Is there a complete gap above band 6 of a hexagonal lattice with space group P3c1?

An atom in the infinite continuum has H = −∇² + V with

V = −2 [sin(2x − y) − sin(x − 2y) − sin(x + y)] sin z − 1.5 [sin(x + 2z) − sin(y − 2z) − sin(x − y − 2z)].

The coordinates are the phases bᵢ·r of the cell's reciprocal basis, so ∇² = ∂x² + ∂x∂y + ∂y² + 1.5∂z², with energies in units of ħ²b₁²/2m. Reciprocal vectors G = (h, j, l) have integer entries, and |G|² = h² + hj + j² + 1.5l². Bound Δ = min E₇(k) − max E₆(k), over the whole Brillouin zone of the primitive cell. Γ is the point k = 0.

Bounds are rounded outwards (lower ones down, upper ones up), and squared distances are rounded up. Percentages and bounds on Δ come from the printed numbers, unless marked “before rounding” or “by slope”.

Term by term V ≥ −(2×3 + 1.5×3) = −10.5, and subdividing the cell proves V ≥ v = −5.56. Treated as separate oscillators (uncertified), the wells give Δ ≈ 0.74.

well at (in units of π) | per primitive cell | V | curvatures κ | quanta √(2κ) | lowest level
(0.75, 0.65, 0.52) | 6 | −5.55 | 3.42, 8.00, 15.6 | 2.62, 4.00, 5.59 | 0.56
(0, 0, 1/4) | 6 | −4.50 | 2.25, 2.25, 27.0 | 2.12, 2.12, 7.35 | 1.30

Symmetry and time reversal leave 1/12 of the zone, a polyhedron with corners A = (0, 0, 1/2), A′ = (0, 0, −1/2), L = (1/2, 0, 1/2), L′ = (1/2, 0, −1/2), H = (1/3, 1/3, 1/2) and H′ = (1/3, 1/3, −1/2), where |k|² ≤ 17/24. Plane waves up to a cutoff give upper bounds. On the rest H(k) ≥ d(G) = (|G| − |k|max)² − 5.56. If every d exceeds 0.5, subtracting Σ V|G⟩⟨G|V/(d − 0.5) over them (Schur) gives a lower matrix, whose levels below 0.5 are lower bounds at every k. Where a coarse search puts the edges, the two matrices give:

G² up to | waves | least d | E₆ at K = (1/3, 1/3, 0) | E₇ at Γ
3 | 27 | (√4 − 0.842)² − 5.56 ≈ −4.2 | ≤ 0.634, no lower bound | ≤ 0.609, no lower bound
6 | 59 | (√7 − 0.842)² − 5.56 ≈ −2.3 | ≤ 0.159, no lower bound | ≤ 0.506, no lower bound
10.5 | 149 | (√12 − 0.842)² − 5.56 ≈ 1.3 | [−0.896, −0.223] | [−0.753, 0.050]
16.5 | 271 | (√17.5 − 0.842)² − 5.56 ≈ 5.6 | [−0.377, −0.308] | [0.000, 0.043]
22.5 | 451 | (√24 − 0.842)² − 5.56 ≈ 10.9 | [−0.3374, −0.3303] | [0.005, 0.040]

With 451 waves, the symmetry points and corners show that Δ ≤ 0.04 + 0.338 = 0.378:

k | levels for V = 0 | lower bands, roughly | E₆ | E₇
Γ | 0, 1 (×6) | −1.07, −0.48, −0.48, −0.47, −0.47 | [−0.472, −0.467] | [0.005, 0.040]
M = (1/2, 0, 0) | 1/4 (×2), 3/4 (×2), 7/4 (×8) | −0.89, −0.86, −0.60, −0.49, −0.44 | [−0.349, −0.342] | [0.259, 0.287]
K = (1/3, 1/3, 0) | 1/3 (×3), 4/3 (×3), 11/6 (×6) | −0.84, −0.81, −0.78, −0.46, −0.40 | [−0.338, −0.330] | [0.343, 0.351]
A | 3/8 (×2), 11/8 (×12) | −0.84, −0.83, −0.45, −0.45, −0.45 | [−0.462, −0.453] | [0.142, 0.171]
L | 5/8 (×4), 9/8 (×4) | −0.70, −0.69, −0.65, −0.64, −0.51 | [−0.520, −0.509] | [0.237, 0.262]
H | 17/24 (×6), 41/24 (×6) | −0.67, −0.66, −0.63, −0.62, −0.59 | [−0.593, −0.582] | [0.366, 0.390]

In between, use that H(k) − |k|² is affine in k. Cut the domain into eight cells and freeze the six lowest states of each centre. Their top Ritz value is at least E₆ and convex in k, so the corners prove E₆ ≤ 0.155, as the two worst cells each keep the better bound that the same test gave on a larger cell, from which they were cut:

corners (worst 6 cells) | top Ritz value there | bound kept from a larger cell
A, L, L′, (1/6, 1/6, 0) | −0.049, −0.209, 0.568, −0.310 | 0.155 on A, L, L′, H′
(1/6, 1/6, 0), L, L′, H′ | −0.263, 0.497, −0.246, −0.124 | 0.155 on A, L, L′, H′
(1/6, 1/6, 0), (5/12, 1/6, 0), H, H′ | −0.319, −0.322, 0.061, 0.062 | –
(1/6, 1/6, 0), A′, L′, H′ | −0.055, −0.212, −0.413, −0.437 | –
A, A′, (1/4, 0, 0), (1/6, 1/6, 0) | −0.056, −0.055, −0.352, −0.348 | –
A, L, H, (1/6, 1/6, 0) | −0.211, −0.413, −0.434, −0.055 | –

For E₇, cut the domain afresh, and in each cell add to the lower matrix a large multiple of the projector on the centre's six lowest states. That has rank six, so the least eigenvalue μ is still at most E₇. For any point c, μ − |k − c|² is concave in k, so its least value at the corners bounds the whole cell. With rounded entries this gives E₇ ≥ −0.405:

corners (worst 6 cells) | μ there | c | squared distance to c | least difference
A, A′, (1/4, 0, 0), (1/6, 1/6, 0) | −0.030, −0.030, 0.134, 0.169 | (0, 0, 0) | 0.375, 0.375, 0.063, 0.084 | −0.405
(1/6, 1/6, 0), L, H, H′ | 0.178, 0.097, 0.214, −0.063 | (0.41, 0.18, −0.05) | 0.067, 0.479, 0.472, 0.322 | −0.385
(1/6, 1/6, 0), L, L′, H′ | 0.172, −0.090, 0.123, 0.147 | (0.44, 0.12, 0.07) | 0.072, 0.289, 0.499, 0.522 | −0.379
(1/4, 0, 0), L, L′, (1/6, 1/6, 0) | 0.149, 0.062, 0.060, 0.165 | (0.5, 0, 0) | 0.063, 0.375, 0.375, 0.084 | −0.315
A, L, H, (1/6, 1/6, 0) | 0.048, 0.193, 0.316, 0.108 | (0.07, 0.07, 0.28) | 0.088, 0.233, 0.281, 0.146 | −0.040
(1/6, 1/6, 0), A′, L′, H′ | 0.127, 0.036, 0.195, 0.317 | (0.07, 0.07, −0.3) | 0.164, 0.075, 0.220, 0.269 | −0.039

Conversely, E₆ ≥ −0.3374 at K = (1/3, 1/3, 0) and E₇ ≤ 0.040 at Γ, so Δ ≤ 0.3774. The slack is the distance to that, as a share of its size. Now bisect the worst cell repeatedly, each half keeping its parent's bound if that is better. Here the corner values and distances aren't rounded. For comparison, the last column uses only that √(E + 5.56) has slope at most 1 in k, with at least as many cells.

cells | max E₆ ≤ | min E₇ ≥ | Δ ≥ | slack | time | Δ ≥, by slope
3 + 3 | 1.011 | −0.590 | −1.601 | 524% | 2.7 s | −8.289
8 + 8 | 0.155 | −0.405 | −0.560 | 248% | 8.1 s | −6.180
40 + 40 | −0.234 | −0.012 | 0.222 | 41% | 39 s | −2.918
200 + 40 | −0.304 | −0.012 | 0.292 | 23% | 66 s | −1.208
800 + 40 | −0.330 | −0.012 | 0.318 | 16% | 150 s | −0.462

So 0.318 ≤ Δ ≤ 0.3774, and the gap is complete. Before rounding, the cutoff's uncertainty in the two levels behind the upper bound makes up 71% of this interval. The cells that could still hold the edges are too spread out to locate them.

The same proof at other depths gives:

V scaled by | max E₆ | min E₇ | Δ
0.25 | [1.412, 1.457] | [0.934, 0.936] | [−0.523, −0.476]
0.5 | [0.913, 0.956] | [0.744, 0.749] | [−0.212, −0.164]
0.75 | [0.321, 0.363] | [0.424, 0.438] | [0.061, 0.117]
1 | [−0.3374, −0.330] | [−0.012, 0.040] | [0.318, 0.3774]

The gap opens between 0.5 and 0.75 times this depth.